Forces and potentials from energy bounds for ¹Σg⁺, ³Σu⁺ and ³Σg⁺ in CH₂⁶⁺ (line, R = 1.5 bohr)

Two electrons move in the continuum around fixed nuclei: H(1), C and H(2) lie on a line in that order, with spacing R, where R = 1.5. In atomic units Ĥ = h₁ + h₂ + 1/r₁₂, with h = −∇²/2 − 1/r_H(1) − 6/r_C − 1/r_H(2). Energies omit the nuclear repulsion, 2·6/1.5 + 1/3 ≈ 8.333. The point group is D∞h, of whose rotations about the z axis only multiples of 45° are used to sort the states. In each of the sectors ¹Σg⁺ (totally symmetric), ³Σu⁺ (transforming like z) and ³Σg⁺, the levels are E₀ ≤ E₁ ≤ …, with each multiplet counted once. What does an enclosure of E₀ prove about the exact state?

Bounds are rounded outwards (lower ones and ρ down, upper ones up), and the factor 2λ + 2c − s is rounded up. Relative widths come from the printed numbers.

Certified lower bounds on the levels of h include −19.336 (1σg), −6.037 (1σu), −5.864 (2σg), −3.693 (3σg), −3.424 (2σu), −2.921 (4σg) and −2.219 (3σu). Their sums bound the levels of Ĥ, as the repulsion is positive. Bazley's projection, 1/r₁₂ ≥ (Q r₁₂ Q)⁻¹ with Q spanned by the pairs of 45 orbitals, restores part of it:

sector | some low configurations without repulsion | Bazley's E₀ ≥ | Bazley's E₁ ≥
¹Σg⁺ | (1σg)² −38.672, 1σg 2σg −25.200, 1σg 3σg −23.029 | −35.312 | −23.966
³Σu⁺ | 1σg 1σu −25.373, 1σg 2σu −22.760, 1σg 3σu −21.555 | −24.146 | −21.996
³Σg⁺ | 1σg 2σg −25.200, 1σg 3σg −23.029, 1σg 4σg −22.257 | −24.130 | −22.301

A normalized ψ of K correlated Gaussians has λ = ⟨Ĥ⟩ and r = (Ĥ − λ)ψ. Even with half its kinetic energy, h is certified to stay above −40. So with T the electrons' kinetic energy and any s > 0, Ĥ + c ≥ (T + s)/2 for c = 80 + s/2. Given ρ ≤ E₁ and μ ≥ ⟨r|(Ĥ + c)⁻¹|r⟩, the weighted Temple inequality bounds λ − E₀ by ε = μ(ρ + c)/(ρ − λ). Where Bazley's bound on E₀ is closer, ε is the distance to that. The part χ of ψ orthogonal to the exact state lies above ρ and has ⟨χ|Ĥ − E₀|χ⟩ ≤ ε, so ‖χ‖² ≤ b = ε/(ρ − λ) and ⟨χ|T|χ⟩ ≤ τ = 2ε + (2λ + 2c − s)b. By hydrogen's inequality ⟨χ|1/r|χ⟩ ≤ ‖χ‖‖∇χ‖, its 1/r₁₂ is at most √(bτ), and its Σ1/r over both electrons twice that. For an operator A ≥ 0, √⟨A⟩ obeys the triangle inequality, so the exact mean lies between the two values (√⟨ψ|A|ψ⟩ ± √⟨χ|A|χ⟩)², once the larger is divided by 1 − b. Each step is rounded outwards, with μ covering the rounding of λ, and each ± has one more unit in its last digit for the rounding of the root before it.

¹Σg⁺ has ρ = −23.966, s = 20 and c = 90. Some smaller bases give:

K | λ | μ | ε | b | τ | √(T in ψ) ± √τ | exact T
8 | −35.056 | 0.0428 | 0.255 | 0.0230 | 2.58 | 5.69 ± 1.62 | [16, 55]
16 | −35.0719 | 0.00320 | 0.0191 | 0.00172 | 0.193 | 5.692 ± 0.441 | [27, 38]
32 | −35.073050 | 0.000144 | 0.000857 | 7.72×10⁻⁵ | 0.00866 | 5.6926 ± 0.0932 | [31.3, 33.5]

At K = 64 (4.0 s), λ = −35.0731005 and μ = 5.42×10⁻⁶. Rounding up, ε = 0.0000323, b = 0.0000323/11.1071005 = 2.91×10⁻⁶, τ = 2·0.0000323 + 89.86·2.91×10⁻⁶ = 0.000327 and √(bτ) = 3.09×10⁻⁵.

A | mean in ψ | its root ± √(bound in χ) | exact mean | relative width
T | 32.40529 | 5.6926 ± 0.0182 | [32.19, 32.62] | 1.3%
1/r₁₂ | 3.438795 | 1.85440 ± 0.00557 | [3.418, 3.460] | 1.2%
Σ1/r_H(1) | 1.333525 | 1.15478 ± 0.00788 | [1.315, 1.352] | 2.8%
Σ1/r_C | 11.375022 | 3.37269 ± 0.00788 | [11.32, 11.43] | 0.97%

³Σu⁺ has ρ = −21.996, s = 20 and c = 90. Some smaller bases give:

K | λ | μ | ε | b | τ | √(T in ψ) ± √τ | exact T
16 | −24.128 | 0.0107 | 0.018 | 0.00845 | 0.981 | 4.586 ± 0.992 | [12, 32]
32 | −24.1332 | 0.000903 | 0.0128 | 0.00599 | 0.695 | 4.586 ± 0.835 | [14, 30]
64 | −24.13357 | 6.78×10⁻⁵ | 0.00216 | 0.00102 | 0.119 | 4.587 ± 0.346 | [17.9, 24.4]

At K = 128 (15 s), λ = −24.133596 and μ = 1.02×10⁻⁵. Rounding up, ε = 0.000325, b = 0.000325/2.137596 = 0.000153, τ = 2·0.000325 + 111.74·0.000153 = 0.0178 and √(bτ) = 0.00166.

A | mean in ψ | its root ± √(bound in χ) | exact mean | relative width
T | 21.0361 | 4.587 ± 0.135 | [19.8, 22.4] | 12%
1/r₁₂ | 1.15733 | 1.0758 ± 0.0409 | [1.07, 1.25] | 16%
Σ1/r_H(1) | 1.49388 | 1.2222 ± 0.0578 | [1.35, 1.64] | 19%
Σ1/r_C | 7.22321 | 2.6876 ± 0.0578 | [6.91, 7.54] | 8.7%

³Σg⁺ has ρ = −22.301, s = 20 and c = 90. Some smaller bases give:

K | λ | μ | ε | b | τ | √(T in ψ) ± √τ | exact T
16 | −24.117 | 0.00662 | 0.013 | 0.00716 | 0.827 | 4.634 ± 0.911 | [13, 31]
32 | −24.1202 | 0.000730 | 0.0098 | 0.00539 | 0.622 | 4.634 ± 0.790 | [14, 30]
64 | −24.12059 | 4.32×10⁻⁵ | 0.00161 | 0.000885 | 0.103 | 4.634 ± 0.322 | [18.5, 24.6]

At K = 128 (18 s), λ = −24.120609 and μ = 5.35×10⁻⁶. Rounding up, ε = 0.000200, b = 0.000200/1.819609 = 0.000110, τ = 2·0.000200 + 111.76·0.000110 = 0.0127 and √(bτ) = 0.00119.

A | mean in ψ | its root ± √(bound in χ) | exact mean | relative width
T | 21.4714 | 4.634 ± 0.114 | [20.4, 22.6] | 10%
1/r₁₂ | 1.02842 | 1.0141 ± 0.0346 | [0.95, 1.10] | 15%
Σ1/r_H(1) | 1.39695 | 1.1819 ± 0.0489 | [1.28, 1.52] | 17%
Σ1/r_C | 7.30442 | 2.7027 ± 0.0489 | [7.04, 7.58] | 7.4%

The total energy E is E₀ ∈ [λ − ε, λ] plus the centres' own [8.3333, 8.3334]. The virial theorem gives the force on a uniform stretch, −R dE/dR = E + ⟨T⟩:

state | E | E + ⟨T⟩ | dE/dR | the frame tends to
¹Σg⁺ | [−26.7399, −26.7397] | [5.4501, 5.8803] | [−3.93, −3.63] | expand
³Σu⁺ | [−15.8007, −15.8001] | [3.9993, 6.5999] | [−4.4, −2.6] | expand
³Σg⁺ | [−15.7876, −15.7872] | [4.6124, 6.8128] | [−4.6, −3.0] | expand

The exact means are ordered (with overlapping ones in braces) as follows.
T: {³Σu⁺, ³Σg⁺} < ¹Σg⁺
1/r₁₂: {³Σg⁺, ³Σu⁺} < ¹Σg⁺
Σ1/r_H(1): {³Σg⁺, ¹Σg⁺, ³Σu⁺}
Σ1/r_C: {³Σu⁺, ³Σg⁺} < ¹Σg⁺